Spectral gap of a quantum graph with 14 vertices and 20 wires

The wires are AB, CF, GI, GL, HJ of length 1; BF, CK, DM, EK, FH, HI, HK, IL, JN of length 2; AC, AF, BD, BJ, DE, EG of length 4. The Hamiltonian is −d²/dx², with ψ continuous and outgoing slopes that add up to zero at each vertex, so λ₁ = 0. Bound the gap λ₂. Does an extra wire raise it or lower it?

Bounds are rounded outwards (lower ones down, upper ones up). Percentages and ratios come from the printed bounds.

Cutting DM or JN disconnects the graph, so rearrangement compares it only with an interval of the same length 47 (Nicaise): λ₂ ≥ π²/2209 ≥ 0.00446.

From above, take ψ linear on each wire, with A = −3, B = −3, C = −1, D = −5, E = 2, F = −1, G = 8, H = 2, I = 7, J = 1, K = 1, L = 8, M = −6, N = 1.

wire | ℓ | ∫ψ′² | ∫ψ | ∫ψ²
AB | 1 | 0 | −3 | 9
AC | 4 | 1 | −8 | 52/3
AF | 4 | 1 | −8 | 52/3
BD | 4 | 1 | −16 | 196/3
BF | 2 | 2 | −4 | 26/3
BJ | 4 | 4 | −4 | 28/3
CF | 1 | 0 | −1 | 1
CK | 2 | 2 | 0 | 2/3
DE | 4 | 49/4 | −6 | 76/3
DM | 2 | 1/2 | −11 | 182/3
EG | 4 | 9 | 20 | 112
EK | 2 | 1/2 | 3 | 14/3
FH | 2 | 9/2 | 1 | 2
GI | 1 | 1 | 15/2 | 169/3
GL | 1 | 0 | 8 | 64
HI | 2 | 25/2 | 9 | 134/3
HJ | 1 | 1 | 3/2 | 7/3
HK | 2 | 1/2 | 3 | 14/3
IL | 2 | 1/2 | 15 | 338/3
JN | 2 | 0 | 2 | 2
all | 47 | 213/4 | 9 | 620

With its mean removed, λ₂ ≤ (213/4)/(620 − 9²/47) = 10011/116236 ≤ 0.08613.

On all such functions, ∫ψ′² − 0.084∫ψ² has the diagonal (1.248, 1.692, 1.554, 0.72, 0.72, 1.998, 2.082, 2.304, 1.86, 1.554, 1.332, 1.416, 0.444, 0.444) and the off-diagonals −1.014 for ℓ = 1, −0.528 for ℓ = 2 and −0.306 for ℓ = 4. Of its pivots 1.25, 0.868, 1.41, 0.607, 0.566, −0.259, 1.95, 3.36, 1.28, 2.15, 1.62, 0.032, 0.029, 0.104, one is negative, so these functions' gap exceeds 0.084. The rest of a general ψ vanishes at the vertices, adds its energy without a cross term, and costs at least π²/16. By Cauchy–Schwarz, 1/λ₂ ≤ 1/0.084 + 16/π², so λ₂ ≥ 0.07393. Dividing the wires into equal elements, the same two arguments give:

length | nodes | lower | upper | width/upper | time
1 | 41 | 0.08047 | 0.08114 | 0.83% | 3 ms
1/2 | 88 | 0.08056 | 0.08074 | 0.22% | 7 ms
1/4 | 182 | 0.080588 | 0.080631 | 0.053% | 20 ms
1/8 | 370 | 0.080594 | 0.080605 | 0.014% | 0.1 s

On a wire of length ℓ, a solution of energy k² is fixed by its end values, which allows an exact count. The number of levels below k² is Σ⌊kℓ/π⌋ plus the number of negative Gaussian pivots of the vertex matrix with diagonal Σ cot kℓ and off-diagonals −1/sin kℓ.

Here every kℓ is below π, so only the pivots count.

k | pivots, A to N | count
0.28389 | 4.36, 3.00, 4.91, 2.07, 1.91, −1.38, 6.80, 10.6, 4.46, 6.80, 5.25, 0.036, 0.020, 0.0093 | 1
0.2839 | 4.36, 3.00, 4.91, 2.07, 1.91, −1.38, 6.80, 10.6, 4.46, 6.80, 5.24, 0.036, 0.019, −0.011 | 2

The count alone gives 0.0805935 ≤ λ₂ ≤ 0.0805993, and its lower bound is 18 times the first one. The elements' best lower bound is sharper, so in all 0.080594 ≤ λ₂ ≤ 0.0805993.

An extra wire adds both a connection and some length. The same count is repeated for four of the 91 pairs of vertices, starting where the trial ψ differs most.

added | ℓ | trial ψ at its vertices | new λ₂ ≥ | new λ₂ ≤ | change of midpoint
GM | 1 | 8, −6 | 0.079411 | 0.079412 | −1.5%
GM | 3 | 8, −6 | 0.073017 | 0.073018 | −9.4%
GM | 8 | 8, −6 | 0.054305 | 0.054306 | −33%
JM | 1 | 1, −6 | 0.080989 | 0.080990 | +0.49%
JM | 3 | 1, −6 | 0.080826 | 0.080827 | +0.29%
JM | 8 | 1, −6 | 0.067485 | 0.067486 | −16%
BJ | 1 | −3, 1 | 0.082195 | 0.082196 | +2.0%
BJ | 3 | −3, 1 | 0.079833 | 0.079834 | −0.95%
BJ | 8 | −3, 1 | 0.070753 | 0.070755 | −12%
EN | 1 | 2, 1 | 0.080352 | 0.080353 | −0.30%
EN | 3 | 2, 1 | 0.079423 | 0.079424 | −1.5%
EN | 8 | 2, 1 | 0.070085 | 0.070086 | −13%

Among these, the largest rise is 2.0%, for BJ of length 1, and the largest fall is 33%, for GM of length 8.